Local-energy lower bounds in the S sector of (p, μ⁺, π⁻)

Particle 1 is a proton of mass 8.88, 2 is an antimuon of mass 1, and 3 is a pion of mass 1.321, idealized as nonrelativistic point charges in continuous space. With ħ, e and the antimuon's mass set to 1,
H = p₁²/17.76 + p₂²/2 + p₃²/2.642 − 1/r₁ − 1/r₂ + 1/r₁₂,
where r₁ and r₂ are measured from particle 3 and p₃ = −p₁ − p₂.
The S sector has L = 0 and even parity. Its continuum starts at E∞ = −0.57496716…, the 1s energy of (p, π⁻), whose reduced mass is about 1.150. Bound the bottom E₁ of its spectrum from below without knowing any higher level, with gaps relative to |E∞|.

Bounds are rounded outwards (lower ones down, upper ones up). Gaps come from the printed numbers, as does the final percentage, which is rounded up.

Barta's inequality. Take φ = exp(−S), which needn't be normalizable. Writing ψ = φf gives ⟨H⟩ = ∫ |φ|² Σᵢ|∇ᵢf|²/(2mᵢ) + ⟨Hφ/φ⟩, so E₁ is at least the infimum of the local energy Hφ/φ = V + Σᵢ(ΔᵢS − |∇ᵢS|²)/(2mᵢ). The poles of the potential V cancel if S's slope in each distance is exactly that pair's reduced mass times its attraction, here 1.1499343 × 1, (1321/2321) × 1 and −(222/247) × 1. That gives S₀ ≈ 1.14993r₁ + 0.569151r₂ − 0.898785r₁₂ and, with θᵢ the angle at particle i,
Hφ/φ ≈ −1.309 + 0.116 cos θ₁ + 0.512 cos θ₂ − 0.495 cos θ₃.
This is least on a straight line, since a stationary triangle would need all three cosines' coefficients to share a strict sign. With particle 1, 2 or 3 in the middle it is −1.408, −2.200 or −0.186, so E₁ ≥ −2.2. Dropping the repulsion and p₃² gives −4.94, which is worse. From above, 126 Hylleraas terms reach only −0.57490211, so the bound is E₁ ≤ E∞ ≤ −0.57496716.

Cubic corrections. Take S = S₀ + P/(ℓ² + r₁² + r₂²) with ℓ = 2, where the cubic P leaves those slopes unchanged wherever two particles meet. Hφ/φ is concave in P, so the best P solves a convex problem. Its terms were dropped one at a time, always the one least missed on a sample of triangles. The table admits them in the reverse order, and gives the best bound so far:
term added | E₁ ≥ | gap/|E∞|
r₁₂² | −2.2 | 2.8
r₁(r₂² − r₁₂²) | −1.67 | 1.9
r₂³ | −1.6 | 1.8
r₂(r₁² − r₁₂²) | −1.518 | 1.6
[r₁r₂(r₁ + r₂ − r₁₂) + r₁₂(r₁² + r₂²)/2] | −1.486 | 1.6
r₁₂³ | −1.442 | 1.5
r₁³ | −1.123 | 0.95
r₁₂(r₁² − r₂²) | −1.088 | 0.89
r₁² | −1.031 | 0.79
r₂² | −1.024 | 0.78
With all the terms, ℓ = 0.9 gives −1.142, ℓ = 4 gives −1.049 and ℓ = 10 gives −1.497.

Certificates. Clearing denominators turns Hφ/φ − E into a polynomial of degree 11, and its Bernstein coefficients are checked to be nonnegative on boxes of size and shape that cover all triangles, however large. With P's coefficients rounded, which can cost a little,
P = 0.78r₁₂² − 0.41r₁(r₂² − r₁₂²) proves E₁ ≥ −1.68;
P = 1.4r₁₂² − 0.88r₁³ − 0.85r₂³ − 0.84r₁₂³ − 1.2r₁(r₂² − r₁₂²) − 1.2r₂(r₁² − r₁₂²) + 1.4[r₁r₂(r₁ + r₂ − r₁₂) + r₁₂(r₁² + r₂²)/2] proves E₁ ≥ −1.147;
P = 1.27r₁² + 1.34r₁₂² − 0.691r₁³ − 0.822r₂³ − 0.685r₁₂³ − 1.17r₁(r₂² − r₁₂²) − 0.944r₂(r₁² − r₁₂²) − 0.4r₁₂(r₁² − r₂²) + 1.24[r₁r₂(r₁ + r₂ − r₁₂) + r₁₂(r₁² + r₂²)/2] proves E₁ ≥ −1.042. On a few triangles, the local energy of S₀ compares as follows with that for the last P, whose three parts use the unrounded slopes:
r₁, r₂, r₁₂ | Hφ/φ for S₀ | S's three slopes | V | terms linear in S | quadratic term | Hφ/φ
0.7, 1.4, 0.7 | −1.41 | 1.30, 0.116, −0.161 | −0.7143 | 1.6595 | −0.8745 | 0.0707
0.7, 1.4, 1.4 | −0.96 | 1.27, 0.271, 0.126 | −1.43 | 1.78 | −0.87 | −0.52
1.4, 0.7, 0.7 | −2.20 | 1.09, 0.460, −0.309 | −0.714 | 1.249 | −1.235 | −0.700
1.4, 2.1, 2.8 | −0.66 | 1.07, 0.155, 0.350 | −0.833 | 0.455 | −0.634 | −1.012
1.4, 7, 7 | −0.85 | 1.11, −0.221, 0.407 | −0.714 | 0.597 | −0.571 | −0.688
2.8, 3.5, 0.7 | −1.41 | 1.22, −0.106, −0.394 | 0.79 | −0.02 | −0.74 | 0.03
3.5, 1.4, 2.8 | −1.68 | 0.392, 0.522, 0.218 | −0.64 | 0.73 | −0.41 | −0.32
4.2, 5.6, 7 | −0.83 | 0.648, −0.00352, 0.376 | −0.274 | −0.014 | −0.277 | −0.565

What holds the cubic bound down at ℓ = 2. The dual optimum (uncertified) is a distribution over the triangles where Hφ/φ is least. Each row merges nearby triangles and shows the heaviest:
weight | r₁, r₂, r₁₂
46% | 1.56, 2.35, 3.21
21% | infinitely large, as 1.00 : 1.00 : ≈ 0 (flat)
14% | 0.702, 0.702, ≈ 0 (flat)
12% | ≈ 0, 2.27, 2.27 (flat)
5% | infinitely large, as 1.00 : ≈ 0 : 1.00 (flat)
2% | 1.68, ≈ 0, 1.68 (flat)
< 1% | all others

Higher degrees. Take S = S₀ + P/(ℓ² + r₁² + r₂²)ⁿ, with P of degree 2n + 1 and ℓ from a coarse scan:
n | coefficients | ℓ | E₁ ≥ | gap/|E∞| | seconds
1 | 10 | 2 | −1.024 | 0.78 | 0.7
2 | 40 | 2 | −0.592 | 0.030 | 7
3 | 98 | 3 | −0.57499141 | 4.2e-5 | 100
At n = 3 the proof falls short of the optimum on sampled triangles by over 15% of the gap, so these functions may allow a better bound.
So −0.57499141 ≤ E₁ ≤ −0.57496716. That doesn't decide whether the μ⁺ binds, but any binding is under 0.0043% of |E∞|.